Using the spin of an open shell in a 2-RDM bound: 5 electrons in 6 orbitals of Si₄⁻ as a straight chain with spacing 3.15 Å

Si₄⁻, as a straight chain with spacing 3.15 Å. It lies along z. We keep 5 electrons in 6 delocalized ROHF/cc-pVDZ orbitals of the doublet, named by their main parts, and freeze the other 52. Filled in the mean field: 1 = s(Si1), 2 = px(Si1). Half filled: 3 = πy*(Si2–Si3). Empty: 4 = py(Si1) + py(Si4), 5 = py(Si1) − py(Si4), 6 = px(Si2).

H = Σ h_pq E_pq + ½ Σ (pq|rs)(E_pq E_rs − δ_qr E_ps), where E_pq = a_p†a_q + b_p†b_q, and a and b annihilate up and down electrons. Our bounds are for this finite model, defined by these rounded integrals, with h_pq = h_qp, (pq|rs) = (qp|rs) = (rs|pq) and all others zero. All energies are in millihartree.
h11 = −1556, h22 = −1175, h33 = −595, h44 = −699, h55 = −682, h66 = −695, h26 = 92, h34 = −112, h35 = −65, h45 = −495
(11|11) = 409, (11|22) = 343, (11|33) = 126, (11|44) = 210, (11|55) = 206, (11|66) = 166, (22|22) = 326, (22|33) = 128, (22|44) = 180, (22|55) = 178, (22|66) = 173, (33|33) = 227, (33|44) = 133, (33|55) = 139, (33|66) = 219, (44|44) = 207, (44|55) = 204, (44|66) = 128, (55|55) = 201, (55|66) = 133, (66|66) = 358
(12|12) = 71, (13|13) = 3, (14|14) = 39, (15|15) = 37, (16|16) = 5, (23|23) = 1, (24|24) = 9, (25|25) = 9, (26|26) = 18, (34|34) = 12, (35|35) = 18, (36|36) = 9, (45|45) = 144, (46|46) = 1, (56|56) = 2
(11|26) = −46, (11|34) = 35, (11|35) = 23, (11|45) = 151, (22|26) = −38, (22|34) = 27, (22|35) = 15, (22|45) = 120, (33|26) = 19, (33|35) = −32, (44|26) = −14, (44|35) = 21, (55|26) = −12, (55|35) = 18, (66|26) = 38, (66|34) = −5, (66|35) = −33, (66|45) = 44
(12|16) = −18, (13|14) = 10, (13|15) = 10, (14|15) = 38, (23|24) = 3, (23|25) = 3, (23|36) = 2, (23|46) = −1, (23|56) = −1, (24|25) = 9, (24|36) = −1, (24|46) = −2, (24|56) = −2, (25|36) = −1, (25|46) = −2, (25|56) = −2, (26|34) = −7, (26|35) = −10, (26|45) = −19, (34|45) = 33, (36|46) = −2, (36|56) = −3, (46|56) = 1

How cheaply can we narrow the window on the energy E of the lowest doublet, and how much comes from its spin alone? The variational 2-RDM (two-electron reduced density matrix) lower bound, or bootstrap, is a semidefinite program. Its unknowns are the one- and two-body moments (expectation values), and it minimizes ⟨H⟩ under conditions that the true state meets. The moments that it finds, the minimizer, need not be those of any state. They can be taken real, and averaged over spin rotations and the changes of orbitals' signs that leave H unchanged. For an open shell, averaging over rotations makes the program smaller but the bound weaker. We start with the sum rules ⟨N⟩ = 5, ⟨E_pq N⟩ = 5⟨E_pq⟩ and ⟨S²⟩ = ¾, and with ⟨O†O⟩ ≥ 0 for every O that removes two electrons (the P condition), adds two (Q) or moves one (G). Our plan from the start is to take the state with Sz = S in place of the average over rotations. In the first step we compare that with some cheap conditions, and then we set a target for the gap. At each later step we try further conditions, going on to larger ones, up to a limit, if none gains much. We shortlist them by their results, and from that list keep the cheapest that meets the target, or else the cheapest that gains at least two thirds as much as the best.

For orbital 1, say, α1 = a1†a1, β1 = b1†b1, α1′ = 1 − α1, n1 = E11, q1 = n1 − 1, S1 is its spin, and z1, s1 and d1 project on zero, single and double occupation. A configuration lists the number of electrons in each orbital. The upper bound comes from a trial state, here the lowest doublet eigenvector, at −3631.476. Its main configurations, with their weights rounded down, are 211100 40.8%, 211010 40.7%, 212000 17.1%, 200111 0.27%, 200021 0.17%, 210200 0.16%. Numbers are computed in floating point unless they are called proved. Proved bounds are rounded outwards. Unproved energies and gains can be off by 1 in their last digit, as we round them so that they add up. Working uses the printed numbers, an expectation value given without working uses the unrounded moments, and a 0 may be a small number rounded.

Step 1. P, Q and G give −3633.919, which leaves a gap of 2.443. We show a few of the moments, rounded, in units of 10⁻⁴. We mostly pick ones that differ a lot from the trial state's, or that a test below depends on.
moment | meaning | trial state | minimizer
n5 | electrons in orbital 5 | 4188 | 3852
n6 | electrons in px(Si2) | 79 | 655
q2 | excess electrons in px(Si1) | −64 | 516
q2n6 | excess electrons in px(Si1) times electrons in px(Si2) | −64 | −479
S3·S5 | spin correlation of πy*(Si2–Si3) and orbital 5 | −2274 | −2341
E54 | an electron from orbital 4 to orbital 5 | 4186 | 3830
E62E53 | electrons from px(Si1) to px(Si2) and from πy*(Si2–Si3) to orbital 5 | 709 | 1940
Against the trial state, the minimizer changes the terms of H that move no electrons by −5.17. Among the others, it saves most on moving two electrons from px(Si1) and πy*(Si2–Si3) to orbital 5 and px(Si2) (−2.37), then two electrons from px(Si1) and πy*(Si2–Si3) to orbital 4 and px(Si2) (−1.67), then two electrons from px(Si1) and orbital 5 to orbital 4 and px(Si2) (−1.11).

To find the numbered tests, we scan thousands of simple inequalities and equations at the minimizer, and pick a few that it breaks, favouring short ones with a large estimated gain.

(1) W = 3 S3·S5 − 5 S2·S5 vanishes unless orbital 5 has an unpaired electron. If only orbital 3 has one too, W ≥ −9/4, and if only 2 has, W ≥ −5/4. If both have, W is −½ in the quartet and −3 or 4 in the doublets. So W ≥ −3 s5.
⟨3 s5 + 3 S3·S5 − 5 S2·S5⟩ = 3(3816) + 3(−2341) − 5(953) = −340, which is impossible. The trial state gives 566. Mixing in 340/906 ≈ 38% of the trial state would repair it, so alone it can close at most that much of the gap.

Erdahl's T2 condition is ⟨O†O + OO†⟩ ≥ 0 for any sum O of products of a creator followed by two annihilators. The three-body terms cancel.
(2) This tests the amplitude for moving an electron from orbital 4 to orbital 5 with the T2 operators u = a5†a2a6, v = b4†b2a6 and w = b5†b2a6, writing (u,v) for ⟨u†v + vu†⟩.
(u,u) = ⟨α2α5′α6 + α2′α5α6′⟩ = ⟨¼ n5 + ¼ n6 − ¼ q2n5 + ¼ q2n6 − ¼ n5n6 − ⅓ S2·S5 + ⅓ S2·S6 − ⅓ S5·S6⟩ = 549
(v,v) = ⟨β2β4′α6 + β2′β4α6′⟩ = ⟨¼ n4 + ¼ n6 − ¼ q2n4 + ¼ q2n6 − ¼ n4n6 − ⅓ S2·S4 − ⅓ S2·S6 + ⅓ S4·S6⟩ = 622
(w,w) = ⟨β2β5′α6 + β2′β5α6′⟩ = ⟨¼ n5 + ¼ n6 − ¼ q2n5 + ¼ q2n6 − ¼ n5n6 − ⅓ S2·S5 − ⅓ S2·S6 + ⅓ S5·S6⟩ = 623
(u,v) = ⟨a5†b2†b4a2⟩ = ⟨⅙ E54 + ⅙ E54q2 + ⅓ E24E52⟩ = −631
(u,w) = ⟨a2†b5†b2a5⟩ = ⟨−⅔ S2·S5⟩ = −635
(v,w) = ⟨b5†b4 − b5†b4β2 − b5†b4α6⟩ = ⟨⅓ E54 − ⅙ E54q2 − ⅓ E54n6 + ⅙ E24E52 − ⅙ E64E56⟩ = 534
For O = 2u + v + w, (O,O) = 4(549) + 622 + 623 + 4(−631) + 4(−635) + 2(534) = −555, which is impossible. The trial state gives 361.

(3) X = q2 + n6, the electrons in px(Si1) and px(Si2) less 1, takes integer values, so X² ≥ X.
⟨X⟩ = ⟨q2 + n6⟩ = 516 + 655 = 1171
⟨X²⟩ = ⟨1 + n6 − s2 + 2 d6 + 2 q2n6⟩ = 10000 + 655 − 9429 + 2(36) + 2(−479) = 340
⟨½X(X − 1)⟩ = ½(340) − ½(1171) = −415.5, which is impossible. The trial state gives 7.4.

T1 is like T2, but for products of three annihilators. Three sets in braces give the orbitals for each of O's three factors. Doublet or quartet limits O to that spin. We can ask that a few orbitals have a positive reduced density matrix, with only the electron numbers and spins that the other orbitals can complete. Its higher moments are new unknowns, shared with any other condition on those orbitals.
A condition's cost is its number of Lagrange multipliers: one for an equation or inequality, and r(r + 1)/2 for each spin block with r rows, which makes 2034 for P, Q and G. Its least eigenvalue is that of its matrix at the current minimizer, in the moments' units, with a row for each distinct product of operators. Its gain is the rise in the bound when we add it and solve again. A density matrix has a row for each allowed state. Higher moments are chosen to make the least eigenvalue as large as possible, even where kept conditions share them.
Instead of averaging over rotations, we can take the member |ψ⟩ of the multiplet with Sz = S. Its up and down moments are then separate unknowns, the sum rules say that N↑ − 3, N↓ − 2 and S₊ = Σ a_p†b_p annihilate it, and each block has one change in Sz instead of one spin.
To search for good orbitals for a type of condition, we estimate the gains of many choices, solve with up to three of the most promising, and list the best. Other candidates may just take the orbitals of a numbered test. In all we solve with 13 conditions, and list 10.
condition | cost | least eigenvalue | gain
(1) alone | 1 | – | 0.039
T2 on {4,5}†{2}{6} | 13 | −138 | 0.229
(3) for every choice of orbitals | 15 | – | 0.953
(1) for every choice of orbitals | 120 | – | 0.062
density matrices of {2,4,6}, {2,5,6}, {3,4,5} and {4,5,6} | 416 | −26 | 1.020
density matrix of {2,3,4,5} | 846 | −11 | 1.492
density matrix of {2,4,5,6} | 846 | −6.4 | 1.033
doublet T1 on {1,3,5,6}{2,3,4,5}{2,3,4,5} | 1275 | −408 | 1.350
T2 on {3,4,5}†{2,6}{2,3,4,5,6} | 1407 | −450 | 1.123
P, Q and G for Sz = S | 5772 | – | 1.985
Taking Sz = S gains most in this table, but we put a low cap on the others' cost. Adding all of T1 instead would gain 1.637 at a cost of 2695. As planned, we take Sz = S from now on, and the gap falls to 0.458. We set a target of 0.07.

Step 2. The unit is now 10⁻⁵.
moment | meaning | trial state | minimizer
n6 | electrons in px(Si2) | 786 | 1367
z1 | s(Si1) empty | 99 | 189
α4 − β4 | spin density of orbital 4 | 24802 | 24148
α5 − β5 | spin density of orbital 5 | 23817 | 23190
E43 | an electron from πy*(Si2–Si3) to orbital 4 | 27853 | 28429

The negative eigenvalues of the whole T1 matrix, over spin orbitals, add up to −1806 in those units, with most weight on products of the orbitals 336 (22%), 226 (8%), 236 (8%) and 245 (6%). Those of T2 add up to −9117, led by 5†36 (4%), 4†36 (4%), 3†25 (4%) and 3†24 (4%).

(4) In a doublet, the spins of px(Si1) and πy*(Si2–Si3) are correlated equally along every axis, since 3 S2z S3z − S2·S3 has spin 2, which can't couple ½ to ½.
⟨3 S2z S3z − S2·S3⟩ = ⟨½ α2α3 − ½ β2α3 − ½ α2β3 + a2†b3†b2a3 + ½ β2β3⟩ = ½(34555) − ½(10666) − ½(71419) + 23730 + ½(3) = −33.5, which is impossible.

(5) The spin of px(Si1) can couple to s(Si1) only while that holds one electron, and S1·S2 is −¾ in a singlet and ¼ in a triplet. So S1·S2 ≤ ¼ s1.
⟨¼ s1 − S1·S2⟩ = ¼(1) − 32 ≈ −32, which is impossible. The trial state gives 0.

Braces limit O to some orbitals. Spin-resolved P, Q and G count only the part of O|ψ⟩ whose spin equals its Sz = M ≥ 0. With O′ = [S₊, O] and O″ = [S₊, O′], its squared norm is ⟨O†O⟩ − ⟨O′†O′⟩/(2M + 2) + ⟨O″†O″⟩/(2(2M + 2)(2M + 3)). The quadrupole sum rules say that all two-body operators of spin 2 have zero expectation in a doublet.
We solve with 14 conditions, and list 10.
condition | cost | least eigenvalue | gain
(5) alone | 1 | – | 0.014
(5) for every choice of orbitals | 30 | – | 0.014
T1 on {3,4,6} | 92 | −167 | 0.013
T2 on {1,2} | 116 | −50 | 0.016
quadrupole sum rules | 120 | – | 0.030
T2 on {3,4,5}†{3}{2,6} | 384 | −377 | 0.164
spin-resolved P | 786 | −40 | 0.022
spin-resolved Q | 786 | −29 | 0.004
T1 on {1,3}{2,6}{3,4,5} | 1166 | −430 | 0.119
spin-resolved G | 3294 | −177 | 0.089
We keep T2 on {3,4,5}†{3}{2,6}, and the gap falls to 0.294.

Step 3. The unit is now 10⁻⁴.
moment | meaning | trial state | minimizer
n6 | electrons in px(Si2) | 79 | 112
z1 | s(Si1) empty | 10 | 16
α3 − β3 | spin density of πy*(Si2–Si3) | −2670 | −2631
α4 − β4 | spin density of orbital 4 | 2480 | 2455
E21E61 | electrons from s(Si1) to px(Si1) and from s(Si1) to px(Si2) | 226 | 304

The negative eigenvalues of T1 add up to −93, led by 124 (10%), 125 (10%), 336 (9%) and 122 (8%). Those of T2 add up to −395, led by 2†36 (4%), 3†12 (3%), 1†12 (3%) and 2†26 (3%).

(6) The spin of s(Si1) can't pair fully with πy*(Si2–Si3) and px(Si2) at once. They have spin j ≤ 1, and its product with a spin ½ is at least −(j + 1)/2. So S1·(S3 + S6) ≥ −s1.
⟨s1 + S1·S3 + S1·S6⟩ = 0 + (−3) + 0 = −3, which is impossible. The trial state gives 0.

(7) X = β1′ + α3 − α1′ takes integer values, so X(X − 1) ≥ 0.
⟨½X(X − 1)⟩ = ⟨α1′ − α1′β1′ − α1′α3 + β1′α3⟩ = 16 − 16 − 8 + 5 = −3, which is impossible. The trial state gives 0.

T2′ extends T2 by letting each of its two squares add its own single annihilators, on any of the same orbitals, to O.
We solve with 32 conditions, and list 12. From a long list like this one we also drop some at random, but never the best of all.
condition | cost | least eigenvalue | gain
(6) alone | 1 | – | 0.014
(7) alone | 1 | – | 0.007
(7) for every choice of orbitals | 30 | – | 0.013
quadrupole sum rules | 120 | – | 0.026
density matrix of {1,3,6} | 218 | – | 0.022
spin-resolved Q | 786 | −0.41 | 0.004
spin-resolved P | 786 | −1.3 | 0.001
T1 on {1,3}{2,6}{3,4,5} | 1166 | −11 | 0.049
spin-resolved G | 3294 | −18 | 0.031
T2 on {1,3,4,5,6}†{1}{2,4,5,6} | 4080 | −10 | 0.054
all of T1 | 8610 | −11 | 0.094
T2′ on {2,3,4,5,6}†{2,3,5,6}{2,3,5,6} | 15450 | −13 | 0.105
The last addition has cut the gain of spin-resolved P from 0.022 to 0.001. We keep all of T1, and the gap falls to 0.200.

Step 4. The unit is now 10⁻⁵.
moment | meaning | trial state | minimizer
z1 | s(Si1) empty | 99 | 143
α2 − β2 | spin density of px(Si1) | 77427 | 77185
α3 − β3 | spin density of πy*(Si2–Si3) | −26697 | −26195
S2·S6 | spin correlation of px(Si1) and px(Si2) | 0 | −189
E21E61 | electrons from s(Si1) to px(Si1) and from s(Si1) to px(Si2) | 2257 | 2841
Against the trial state, the minimizer changes the terms of H that move no electrons by +0.351. Among the others, it saves most on moving two electrons from s(Si1) to px(Si1) and px(Si2) (−0.210), then two electrons from px(Si1) and orbital 5 to orbital 4 and px(Si2) (−0.170), then two electrons from px(Si1) and πy*(Si2–Si3) to orbital 5 and px(Si2) (−0.131).

The whole T1 matrix has hardly any negative part. The negative eigenvalues of T2 add up to −1579, led by 2†36 (4%), 3†15 (4%), 3†14 (4%) and 3†35 (3%).

(8) W = S1·S6 − 2 S1·S2 vanishes unless s(Si1) has an unpaired electron. If only orbital 6 has one too, W ≥ −¾, and if only 2 has, W ≥ −½. If both have, W is −¼ in the quartet and ¼ ± ½√7 in the doublets. So, rounding down, W ≥ −(9/8) s1.
⟨(9/8) s1 + S1·S6 − 2 S1·S2⟩ = (9/8)(0) + (−6) − 2(9) = −24, which is impossible. The trial state gives 0.

(9) In a doublet, the spins of s(Si1) and px(Si2) are correlated equally along every axis, since S1·S6 − 3 S1z S6z has spin 2, which can't couple ½ to ½.
⟨S1·S6 − 3 S1z S6z⟩ = ⟨½ α1′α6 − ½ β1′α6 − ½ α1′β6 − a1†b6†b1a6 + ½ β1′β6⟩ = ½(88) − ½(86) − ½(14) − 5 + ½(14) = −4, which is impossible.

We solve with 10 conditions, and list 8.
condition | cost | least eigenvalue | gain
(8) alone | 1 | – | 0.006
quadrupole sum rules | 120 | – | 0.019
spin-resolved Q | 786 | −0.99 | 0.001
spin-resolved P | 786 | −0.99 | 0.000
T2 on {1,2,6} | 1422 | −15 | 0.007
T1 on {1,2,3,4,5} | 2660 | 0.02 | 0.000
spin-resolved G | 3294 | −135 | 0.014
T2′ on {2,3,4,5,6}†{2,3,5,6}{2,3,5,6} | 15450 | −76 | 0.055
We keep T2′ on {2,3,4,5,6}†{2,3,5,6}{2,3,5,6}, and the gap falls to 0.145.

Step 5.
moment | meaning | trial state | minimizer
z1 | s(Si1) empty | 99 | 135
α2 − β2 | spin density of px(Si1) | 77427 | 77238
α3 − β3 | spin density of πy*(Si2–Si3) | −26697 | −26374
S2·S6 | spin correlation of px(Si1) and px(Si2) | 0 | −90
E21E61 | electrons from s(Si1) to px(Si1) and from s(Si1) to px(Si2) | 2257 | 2736

The negative eigenvalues of T2 add up to −721, led by 3†14 (7%), 3†15 (6%), 3†12 (5%) and 3†13 (5%).

(10) The spin of πy*(Si2–Si3) can couple to s(Si1) only while that holds one electron. So S1·S3 ≥ −¾ s1.
⟨¾ s1 + S1·S3⟩ = ¾(1) + (−10) = −9.25, which is impossible. The trial state gives 0.

A triangle inequality says that the probabilities of an occupation pattern on three spin orbitals and of its opposite have a nonnegative sum.
We solve with 12 conditions, and list 11.
condition | cost | least eigenvalue | gain
(10) alone | 1 | – | 0.003
(10) for every choice of orbitals | 30 | – | 0.006
quadrupole sum rules | 120 | – | 0.008
density matrix of {1,2,6} | 218 | – | 0.010
spin-resolved P | 786 | −1.5 | 0.000
spin-resolved Q | 786 | −1.5 | 0.001
all triangle inequalities | 880 | −8.3 | 0.004
spin-resolved G | 3294 | −33 | 0.009
T2 on {1,2,5,6} | 8432 | −11 | 0.006
T2 on {1,3,6}†{1,2,6}{1,3,4,5} | 11628 | −47 | 0.023
T2 on {1,2,3,4,5,6}†{1,3,6}{1,2,3,5,6} | 35550 | −29 | 0.033
We keep T2 on {1,3,6}†{1,2,6}{1,3,4,5}, and the gap falls to 0.122.

Step 6.
moment | meaning | trial state | minimizer
n6 | electrons in px(Si2) | 786 | 997
α2 − β2 | spin density of px(Si1) | 77427 | 77280
α3 − β3 | spin density of πy*(Si2–Si3) | −26697 | −26434
S2·S6 | spin correlation of px(Si1) and px(Si2) | 0 | −66
E21E61 | electrons from s(Si1) to px(Si1) and from s(Si1) to px(Si2) | 2257 | 2660

The negative eigenvalues of T2 add up to −450, led by 3†13 (7%), 3†35 (5%), 1†11 (5%) and 6†16 (5%).

(11) In a doublet, the spins of orbitals 4 and 5 are correlated equally along every axis, since 3 S4z S5z − S4·S5 has spin 2, which can't couple ½ to ½.
⟨3 S4z S5z − S4·S5⟩ = ⟨½ α4α5 − ½ β4α5 − ½ α4β5 + a4†b5†b4a5 + ½ β4β5⟩ = ½(22) − ½(233) − ½(233) + 213 + ½(0) = −9, which is impossible.

condition | cost | least eigenvalue | gain
quadrupole sum rules | 120 | – | 0.008
spin-resolved P | 786 | −4.2 | 0.000
spin-resolved Q | 786 | −0.08 | 0.000
spin-resolved G | 3294 | −57 | 0.006
T2 on {2,3,4,5,6}†{3,5,6}{2,3,4,6} | 23240 | −27 | 0.041
T2 on {1,2,3,4,5,6}†{1,3,6}{1,2,3,5,6} | 35550 | −26 | 0.015
We keep T2 on {2,3,4,5,6}†{3,5,6}{2,3,4,6}, and the gap falls to 0.081.

We stop here, at our limit of six steps.

The bound falls short of the target. All three spin-resolved conditions and the quadrupole sum rules, in place of our additions, would leave 0.322. Leaving out each addition in turn would lose 0.000, 0.020, 0.000, 0.016 and 0.041. For comparison, P, Q and G for Sz = S would leave 0.240 with all of T1 at a cost of 8610, or 0.012 with all of T2′ at a cost of 109632.

For the conditions that we kept, the Lagrange multipliers write H as a constant plus terms with nonnegative expectation values (a sum-of-squares certificate, too long to print). Rounding them and the trial state, checking in exact arithmetic and rounding the result outwards proves −3631.557 ≤ E ≤ −3631.476.
Evaluating the certificate in the trial state shows where the remaining gap is, rounded so as to add up: 0.005 in P, 0.015 in Q, 0.026 in G, 0.007 in all of T1, 0.001 in T2′ on {2,3,4,5,6}†{2,3,5,6}{2,3,5,6}, 0.003 in T2 on {1,3,6}†{1,2,6}{1,3,4,5} and 0.024 in T2 on {2,3,4,5,6}†{3,5,6}{2,3,4,6}. The other condition has under 0.001.